Ising three-leg ladder, with J₁, J₂, J₃, J₄ and h

Each cell of an infinite three-leg ladder has spins a, b and c, each ±1. A prime marks a spin of the previous cell. The energy is the sum over cells of w = J₁(ab + bc) + J₂(aa′ + cc′) + J₃bb′ + J₄(aba′b′ + bcb′c′) − h(a + b + c). Bound the least energy per cell, E₀, over all sequences, for (J₁, J₂, J₃, J₄, h) = (4, 1, 3, 5, 3), (−5, 6, 4, 1, 5) and (2, 2, 8, 1, 4).

A sequence is a walk v → v′ on 8 states, the last cell, and w(x) is the cost of appending x. For any function u, u(v′) − u(v) telescopes, so E₀ ≥ min [w + u(v′) − u(v)] over all steps. Any cycle's mean cost is an upper bound, and the best u reaches the minimum mean cycle.

For (4, 1, 3, 5, 3), no step is cheaper than appending +−+ to +++, so E₀ ≥ −8 + 2 − 3 − 10 − 3 = −22. Howard's policy iteration chooses one step p from each state, at first the cheapest. It keeps the best cycle, reroutes the states that miss it, and solves u(v) = w − (cycle mean) + u(v′) along p. The next round takes the steps of least w + u(v′). The table gives each round's p, after rerouting, and its u.

v | w(+++) | w(++−) | w(+−+) | w(+−−) | w(−++) | w(−+−) | w(−−+) | w(−−−) | p₁ | u₁
+++ | 14 | 0 | −22 | 0 | 0 | −14 | 0 | 22 | +−+ | 0
++− | 2 | 12 | −14 | −8 | −12 | −2 | 8 | 14 | +−+ | 8
+−+ | −12 | −6 | 4 | 6 | −6 | 0 | 6 | 8 | +++ | 5
+−− | −4 | −14 | −8 | 18 | 2 | −8 | −6 | 20 | ++− | 11
−++ | 2 | −12 | −14 | 8 | 12 | −2 | −8 | 14 | +−+ | 8
−+− | −10 | 0 | −6 | 0 | 0 | 10 | 0 | 6 | +++ | 7
−−+ | −4 | 2 | −8 | −6 | −14 | −8 | 18 | 20 | −++ | 11
−−− | 4 | −6 | −20 | 6 | −6 | −16 | 6 | 32 | +−+ | 2

Round 1: repeating (+−+ +++) gives E₀ ≤ −17. Take u = u₁. Then no excess Δ = w + u(v′) − u(v) + 17 is negative:

v | u | Δ(+++) | Δ(++−) | Δ(+−+) | Δ(+−−) | Δ(−++) | Δ(−+−) | Δ(−−+) | Δ(−−−)
+++ | 0 | 31 | 25 | 0 | 28 | 25 | 10 | 28 | 41
++− | 8 | 11 | 29 | 0 | 12 | 5 | 14 | 28 | 25
+−+ | 5 | 0 | 14 | 21 | 29 | 14 | 19 | 29 | 22
+−− | 11 | 2 | 0 | 3 | 35 | 16 | 5 | 11 | 28
−++ | 8 | 11 | 5 | 0 | 28 | 29 | 14 | 12 | 25
−+− | 7 | 0 | 18 | 9 | 21 | 18 | 27 | 21 | 18
−−+ | 11 | 2 | 16 | 3 | 11 | 0 | 5 | 35 | 28
−−− | 2 | 19 | 17 | 0 | 32 | 17 | 6 | 32 | 49

Δ vanishes along +−+ → +++ → +−+, which repeats (+++ +−+), so E₀ = 2J₂ − J₃ − 2J₄ − 2h = −17. No other cycle ties. A cheapest fault, …(+++ +−+) +++ −+− +++ +−+ (+++ +−+)…, pays 10 on +++ → −+−. Now vary h ≥ 0 alone. As E₀ is concave, certificates at the crossings and limits (not shown) prove the whole table.

a ground state | E₀ | range
(+++ +−+) | −11 − 2h | 0 ≤ h ≤ 34
(+++) | 23 − 3h | h ≥ 34

For (−5, 6, 4, 1, 5), no step is cheaper than appending +++ to −−−, so E₀ ≥ −10 − 12 − 4 + 2 − 15 = −39.

v | w(+++) | w(++−) | w(+−+) | w(+−−) | w(−++) | w(−+−) | w(−−+) | w(−−−) | p₁ | u₁ | p₂ | u₂
+++ | −7 | −1 | 11 | 1 | −1 | 5 | 1 | −9 | −−− | 0 | −−− | 0
++− | −21 | 13 | 1 | 11 | −15 | 19 | −9 | 1 | +++ | 3 | +++ | 3
+−+ | −19 | −9 | 23 | 9 | −9 | 1 | 9 | −5 | +++ | 5 | −−− | 4
+−− | −29 | 1 | 9 | 23 | −19 | 11 | −5 | 9 | +++ | −5 | +++ | −5
−++ | −21 | −15 | 1 | −9 | 13 | 19 | 11 | 1 | +++ | 3 | +++ | 3
−+− | −35 | −1 | −9 | 1 | −1 | 33 | 1 | 11 | +++ | −11 | +++ | −11
−−+ | −29 | −19 | 9 | −5 | 1 | 11 | 23 | 9 | +++ | −5 | +++ | −5
−−− | −39 | −9 | −5 | 9 | −9 | 21 | 9 | 23 | +++ | −15 | +++ | −15

Gaps are relative to the full range of the energy per cell, from the minimum to the maximum mean cycle, 57.
Round 1: repeating (−−− +++) gives E₀ ≤ −24. The worst step, +−+ → −−−, gives E₀ ≥ −5 − 15 − 5 = −25, a gap of 1.8%.
Round 2: repeating (−−− +++) gives E₀ ≤ −24. Take u = u₂. Then no excess Δ = w + u(v′) − u(v) + 24 is negative:

v | u | Δ(+++) | Δ(++−) | Δ(+−+) | Δ(+−−) | Δ(−++) | Δ(−+−) | Δ(−−+) | Δ(−−−)
+++ | 0 | 17 | 26 | 39 | 20 | 26 | 18 | 20 | 0
++− | 3 | 0 | 37 | 26 | 27 | 9 | 29 | 7 | 7
+−+ | 4 | 1 | 14 | 47 | 24 | 14 | 10 | 24 | 0
+−− | −5 | 0 | 33 | 42 | 47 | 13 | 29 | 19 | 23
−++ | 3 | 0 | 9 | 26 | 7 | 37 | 29 | 27 | 7
−+− | −11 | 0 | 37 | 30 | 31 | 37 | 57 | 31 | 31
−−+ | −5 | 0 | 13 | 42 | 19 | 33 | 29 | 47 | 23
−−− | −15 | 0 | 33 | 38 | 43 | 33 | 49 | 43 | 47

Δ vanishes along −−− → +++ → −−−, which repeats (+++ −−−), so E₀ = 2J₁ − 2J₂ − J₃ + 2J₄ = −24. No other cycle ties. A cheapest fault, …(+++ −−−) +++ +++ −−− (+++ −−−)…, pays 17 on +++ → +++. Now vary h ≥ 0 alone.

a ground state | E₀ | range
(+++ −−−) | −24 | 0 ≤ h ≤ 32/3
(+++) | 8 − 3h | h ≥ 32/3

For (2, 2, 8, 1, 4), no step is cheaper than appending +−+ to −+−, so E₀ ≥ −4 − 4 − 8 + 2 − 4 = −18.

v | w(+++) | w(++−) | w(+−+) | w(+−−) | w(−++) | w(−+−) | w(−−+) | w(−−−) | p₁ | u₁
+++ | 6 | 4 | −14 | −4 | 4 | 2 | −4 | 6 | +−+ | 0
++− | 0 | 10 | −16 | −2 | −2 | 8 | −6 | 8 | +−+ | −2
+−+ | −14 | −12 | 6 | 12 | −12 | −10 | 12 | 18 | +++ | 0
+−− | −16 | −10 | 0 | 18 | −14 | −8 | 6 | 24 | +++ | −2
−++ | 0 | −2 | −16 | −6 | 10 | 8 | −2 | 8 | +−+ | −2
−+− | −6 | 4 | −18 | −4 | 4 | 14 | −4 | 10 | +−+ | −4
−−+ | −16 | −14 | 0 | 6 | −10 | −8 | 18 | 24 | +++ | −2
−−− | −18 | −12 | −6 | 12 | −12 | −6 | 12 | 30 | +++ | −4

Round 1: repeating (+−+ +++) gives E₀ ≤ −14. Take u = u₁. Then no excess Δ = w + u(v′) − u(v) + 14 is negative:

v | u | Δ(+++) | Δ(++−) | Δ(+−+) | Δ(+−−) | Δ(−++) | Δ(−+−) | Δ(−−+) | Δ(−−−)
+++ | 0 | 20 | 16 | 0 | 8 | 16 | 12 | 8 | 16
++− | −2 | 16 | 24 | 0 | 12 | 12 | 20 | 8 | 20
+−+ | 0 | 0 | 0 | 20 | 24 | 0 | 0 | 24 | 28
+−− | −2 | 0 | 4 | 16 | 32 | 0 | 4 | 20 | 36
−++ | −2 | 16 | 12 | 0 | 8 | 24 | 20 | 12 | 20
−+− | −4 | 12 | 20 | 0 | 12 | 20 | 28 | 12 | 24
−−+ | −2 | 0 | 0 | 16 | 20 | 4 | 4 | 32 | 36
−−− | −4 | 0 | 4 | 12 | 28 | 4 | 8 | 28 | 44

Δ vanishes along +−+ → +++ → +−+, which repeats (+++ +−+), so E₀ = 2J₂ − J₃ − 2J₄ − 2h = −14. Other cycles, such as (++− +−+), (+−+ −++) and (+−+ −+−), have no excess either. In all, 8 steps on 5 states lie on such cycles. The largest eigenvalue of their adjacency matrix is 2, whose logarithm, 0.693, is the residual entropy per cell. Now vary h ≥ 0 alone.

a ground state | E₀ | range
(+−+ −+−) | −14 | 0 ≤ h ≤ 4
(+++ +−+) | −6 − 2h | 4 ≤ h ≤ 24
(+++) | 18 − 3h | h ≥ 24